Casimir bounds for a Heisenberg magnet on an infinite decorated chain of four sites per cell

Site i has spin sᵢ and spin vector Sᵢ (ħ = 1). H is the sum of h over all shifts of the site numbers by multiples of 4. Enclose the ground-state energy per cell, e₀, for
  (a) h = S₁·S₂ + S₂·S₃ + 2S₃·S₄ + 2S₄·S₅ + S₄·S₆, with all spins 1
  (b) h = S₁·S₂ + 2S₂·S₃ + 5S₃·S₄ + 2S₄·S₅ + 2S₄·S₆, with all spins 1
  (c) h = 2S₁·S₂ + S₂·S₃ + 2S₃·S₄ + S₄·S₅ + S₄·S₆, with all spins 1/2
  (d) h = S₁·S₂ + 3S₂·S₃ + S₃·S₄ + 3S₄·S₅ + 3S₄·S₆, with all spins 3/2

(a) Giving each term its own lowest eigenvalue, e₀ ≥ −14. Larger blocks can do better, and the addition of angular momenta solves some of them. Translates of a term count as the same term.

If the spins of two groups of sites add up to p ≥ q, the scalar product of their spin vectors is at least −q(p + 1). Allowing stars (a site with some of its neighbours), write h as the sum of the left sides in
  S₅·(S₄ + S₆) ≥ −1·3 = −3
  S₃·(S₂ + S₄) ≥ −3
  S₄·(S₃ + S₅ + S₆) ≥ −1·4 = −4
The shared terms add up: 1 + 1 = 2 for S₄·S₅, S₃·S₄. So e₀ ≥ −10.

Over all pairs of a group with total spin S, Σ Sᵢ·Sⱼ = [S(S+1) − Σ sᵢ(sᵢ+1)]/2. Allowing fully connected groups, write h as the sum of the left sides in
  S₃·(S₂ + S₄) ≥ −3
  S₄·(S₃ + S₅) ≥ −3
  S₄·S₅ + S₄·S₆ + S₅·S₆ ≥ (0 − 3·2)/2 = −3
Here 1 + 1 = 2 for S₃·S₄, S₄·S₅. So e₀ ≥ −9.

For an upper bound, take the state, repeated every four sites, with
  S₃ + S₅ (spin 2) and S₂ + S₄ (spin 2) coupled to spin 0, with scalar product −6
In a group of sites at its largest spin p, Sᵢ acts as sᵢ/p times the group's spin, and an inner bond gives sᵢsⱼ. A bond between separate factors of the state gives ⟨Sᵢᶻ⟩⟨Sⱼᶻ⟩. This gives ⟨h⟩ = −3/2 + 2·(−3/2) + 2·(−3/2) = −15/2 = −7.5.

Hence −9 ≤ e₀ ≤ −7.5, a gap of 20% of the trial energy's depth below the spectrum's mean (at 0). A ring of 8 sites gives −7.883 (uncertified).

(b) Term by term, e₀ ≥ −24.

Allowing stars, write h as the sum of the left sides in
  2S₃·S₄ ≥ −2·1·2 = −4
  S₆·(S₄ + S₅ + S₇) ≥ −4
  S₃·(S₂ + S₄) ≥ −3
  S₄·(S₃ + S₅) ≥ −3
  S₄·(S₃ + S₅ + S₆) ≥ −4
Here 2 + 1 + 1 + 1 = 5 for S₃·S₄; 1 + 1 = 2 for S₄·S₆, S₂·S₃, S₄·S₅. So e₀ ≥ −18.

Allowing fully connected groups, write h as the sum of the left sides in
  2S₃·S₄ ≥ −4
  2S₃·(S₂ + S₄) ≥ −2·1·3 = −6
  S₄·(S₃ + S₅ + S₆) ≥ −4
  S₄·S₅ + S₄·S₆ + S₅·S₆ ≥ −3
Here 2 + 2 + 1 = 5 for S₃·S₄; 1 + 1 = 2 for S₄·S₅, S₄·S₆. So e₀ ≥ −17.

For an upper bound, take the state, repeated every four sites, with
  S₂ + S₄ (spin 2) and S₃ + S₅ (spin 2) coupled to spin 0, with scalar product −6
This gives ⟨h⟩ = 2·(−3/2) + 5·(−3/2) + 2·(−3/2) = −27/2 = −13.5.

Hence −17 ≤ e₀ ≤ −13.5, a gap of 26% of the trial energy's depth below the spectrum's mean (at 0). A ring of 8 sites gives −14.147.

(c) Term by term, e₀ ≥ −21/4.

Allowing stars, write h as the sum of the left sides in
  2S₁·S₂ ≥ −2·(1/2)·(3/2) = −3/2
  S₃·(S₂ + S₄) ≥ −(1/2)·2 = −1
  S₄·(S₃ + S₅ + S₆) ≥ −(1/2)·(5/2) = −5/4
Here 1 + 1 = 2 for S₃·S₄. So e₀ ≥ −15/4 = −3.75.

Allowing fully connected groups, write h as the sum of the left sides in
  2S₃·S₄ ≥ −3/2
  S₂·(S₁ + S₃) ≥ −1
  S₄·S₅ + S₄·S₆ + S₅·S₆ ≥ (3/4 − 3·(3/4))/2 = −3/4
Here 1 + 1 = 2 for S₁·S₂. So e₀ ≥ −13/4 = −3.25.

For an upper bound, take the state, repeated every four sites, with
  the singlets S₁·S₂ = S₃·S₄ = −3/4
This gives ⟨h⟩ = 2·(−3/4) + 2·(−3/4) = −3.

Hence −3.25 ≤ e₀ ≤ −3, a gap of 8.3% of the trial energy's depth below the spectrum's mean (at 0). A ring of 12 sites gives −3.054.

(d) Term by term, e₀ ≥ −165/4.

Allowing stars, write h as the sum of the left sides in
  2S₅·S₄ ≥ −2·(3/2)·(5/2) = −15/2
  S₂·S₃ ≥ −(3/2)·(5/2) = −15/4
  S₆·(S₄ + S₇) ≥ −(3/2)·4 = −6
  S₆·(S₄ + S₅ + S₇) ≥ −(3/2)·(11/2) = −33/4
  S₄·(S₃ + S₅ + S₆) ≥ −33/4
Here 2 + 1 = 3 for S₄·S₅; 1 + 1 + 1 = 3 for S₂·S₃, S₄·S₆. So e₀ ≥ −135/4 = −33.75.

Allowing fully connected groups, write h as the sum of the left sides in
  S₅·S₄ ≥ −15/4
  2S₂·S₃ ≥ −15/2
  S₆·(S₄ + S₇) ≥ −6
  S₄·(S₃ + S₅ + S₆) ≥ −33/4
  S₄·S₅ + S₄·S₆ + S₅·S₆ ≥ (3/4 − 3·(15/4))/2 = −21/4
Here 1 + 1 + 1 = 3 for S₄·S₅, S₄·S₆; 2 + 1 = 3 for S₂·S₃. So e₀ ≥ −123/4 = −30.75.

For an upper bound, take the state, repeated every four sites, with
  S₄ + S₇ (spin 3) and S₅ + S₆ (spin 3) coupled to spin 0, with scalar product −12
This gives ⟨h⟩ = 9/4 + 3·(−3) + 3·(−3) + 3·(−3) = −99/4 = −24.75.

Hence −30.75 ≤ e₀ ≤ −24.75, a gap of 24% of the trial energy's depth below the spectrum's mean (at 0).